Weighted Anderson clusters for the spin-1 Heisenberg chain of linked triangles

Each cell n ∈ ℤ has spins aₙ, bₙ and cₙ of length 1 (ħ = 1), and

H = Σₙ [aₙ·bₙ + bₙ·cₙ + aₙ·cₙ + 0.5 cₙ·aₙ₊₁].

Bound the ground-state energy per cell, e, by sharing each coupling among its copies in a finite cluster, equally and then optimally.

Gaps come from the printed, rounded bounds.

If the translates of K add up to H, then e is at least K's lowest level. All bounds are verified and rounded outwards. On the consecutive sites a₁, b₁, c₁, a₂ (written a₁…a₂), equal shares give

K = a₁·b₁ + b₁·c₁ + a₁·c₁ + (1/2) c₁·a₂.

The sectors of K begin at −3 for total spin 0 (3 multiplets), −(4 + √7)/2 ≈ −3.323 for 1 (6), −2.398 for 2 (6), 0.086 for 3 (3) and 3.5 for 4 (1). So e ≥ −3.323.

On b₁…a₃, equal shares give

K = a₂·b₂ + (1/2) (b₁·c₁ + b₂·c₂) + a₂·c₂ + (1/4) (c₁·a₂ + c₂·a₃).

The lowest sectors of K begin at −3.959 for total spin 0 (15 multiplets), −3.874 for 1 (36), −3.460 for 2 (40) and −2.941 for 3 (29). So e ≥ −3.959.

The lowest multiplet has ⟨b₁·c₁⟩ = −1.94 and ⟨b₂·c₂⟩ = 0.95; ⟨c₁·a₂⟩ = −0.49 and ⟨c₂·a₃⟩ = −1.66. To first order, moving part of a positive coupling to a copy with a higher mean raises the level. Optimizing and rounding gives

K = a₂·b₂ + 0.01 b₁·c₁ + 0.99 b₂·c₂ + a₂·c₂ + 0.25 c₁·a₂ + 0.25 c₂·a₃.

The lowest sectors of K begin at −3.229 for total spin 0, −3.2473 for 1, −3.215 for 2 and −3.110 for 3. So e ≥ −3.248.

Matrix-product states of bond dimension χ give e ≤ −2.903 (χ = 2), −3.175 (χ = 4), −3.179 (χ = 8) and −3.180 (χ = 16 to 48). For 9 of the 15 clusters tried, picked by their results, the table has the lower bound with equal shares, that level's total spin, and the bound with optimized shares. A gap is the distance to −3.180 as a fraction of |e| ≈ 3.180.

cluster | spins | states | equal shares | total spin | gap | optimized | gap | time
a₁…a₂ | 4 | 81 | −3.323 | 1 | 4.5% | −3.323 | 4.5% | 0.01 s
c₁…a₃ | 5 | 243 | −3.253 | 0 | 2.3% | −3.253 | 2.3% | 0.01 s
b₁…a₃ | 6 | 729 | −3.959 | 0 | 24% | −3.248 | 2.1% | 0.05 s
a₁…a₃ | 7 | 2187 | −3.261 | 1 | 2.5% | −3.212 | 1.0% | 0.1 s
b₁…b₃ | 7 | 2187 | −4.190 | 0 | 32% | −3.248 | 2.1% | 0.1 s
c₁…c₃ | 7 | 2187 | −3.261 | 1 | 2.5% | −3.212 | 1.0% | 0.1 s
c₁…a₄ | 8 | 6561 | −3.217 | 0 | 1.2% | −3.200 | 0.63% | 0.2 s
b₁…a₄ | 9 | 19683 | −3.553 | 1 | 12% | −3.199 | 0.60% | 0.9 s
c₁…b₄ | 9 | 19683 | −3.553 | 1 | 12% | −3.199 | 0.60% | 1 s

So −3.199 ≤ e ≤ −3.180. The lower bound comes from the row b₁…a₄, by a separate certificate that is not printed. The cluster b₁…b₃, which cuts a₁·b₁, a₁·c₁ on the left and b₃·c₃, a₃·c₃ on the right, leaves an optimized gap of 0.068, which is 2.1 times the 0.032 of a₁…a₃, which cuts c₀·a₁ on the left and a₃·b₃, a₃·c₃ on the right. On a₁…a₃ optimizing gains 0.049. With the rest kept equal, reweighting aₙ·bₙ, bₙ·cₙ and aₙ·cₙ alone recovers 96% of the unrounded gain; cₙ·aₙ₊₁ alone, 42% (separate gains need not add up).

On c₁…b₄, the rounded shares below, listed from left to right, prove e ≥ −3.200. This cluster's −3.199 in the table above uses the shares before rounding. At the optimum, some state of the lowest level gives all copies of a term one mean. The means are uncertified.

term | copies' means at equal shares | new shares | common mean at the optimum | trial state
aₙ·bₙ | −0.33, −0.86, −1.94 | 0.48, 0.52, 0 | −0.988 | −0.963
bₙ·cₙ | −1.09, −0.99 | 0.51, 0.49 | −0.989 | −0.963
aₙ·cₙ | −1.13, −1.00 | 0.5, 0.5 | −0.804 | −0.888
cₙ·aₙ₊₁ | −1.24, −0.60, −0.57 | 0.12, 0.26, 0.12 | −0.836 | −0.734

Periodic rings have the uncertified energies per cell −3.2294 for 2 cells (below [−3.199, −3.180]) and −3.1900 for 3 (inside).

With coupling J on cₙ·aₙ₊₁, the cluster b₁…a₃ has these rounded best shares. The upper bounds use χ ≤ 16.

J | equal-share bound | shares of bₙ·cₙ | cₙ·aₙ₊₁ | e ≥ | e ≤
0.25 | −3.710 | 0, 1 | 0.125, 0.125 | −3.066 | −3.043
0.75 | −4.244 | 0, 1 | 0.5, 0.25 | −3.527 | −3.408
1 | −4.560 | 0, 1 | 0.5, 0.5 | −3.845 | −3.736
1.5 | −5.263 | 0, 1 | 0.75, 0.75 | −4.620 | −4.504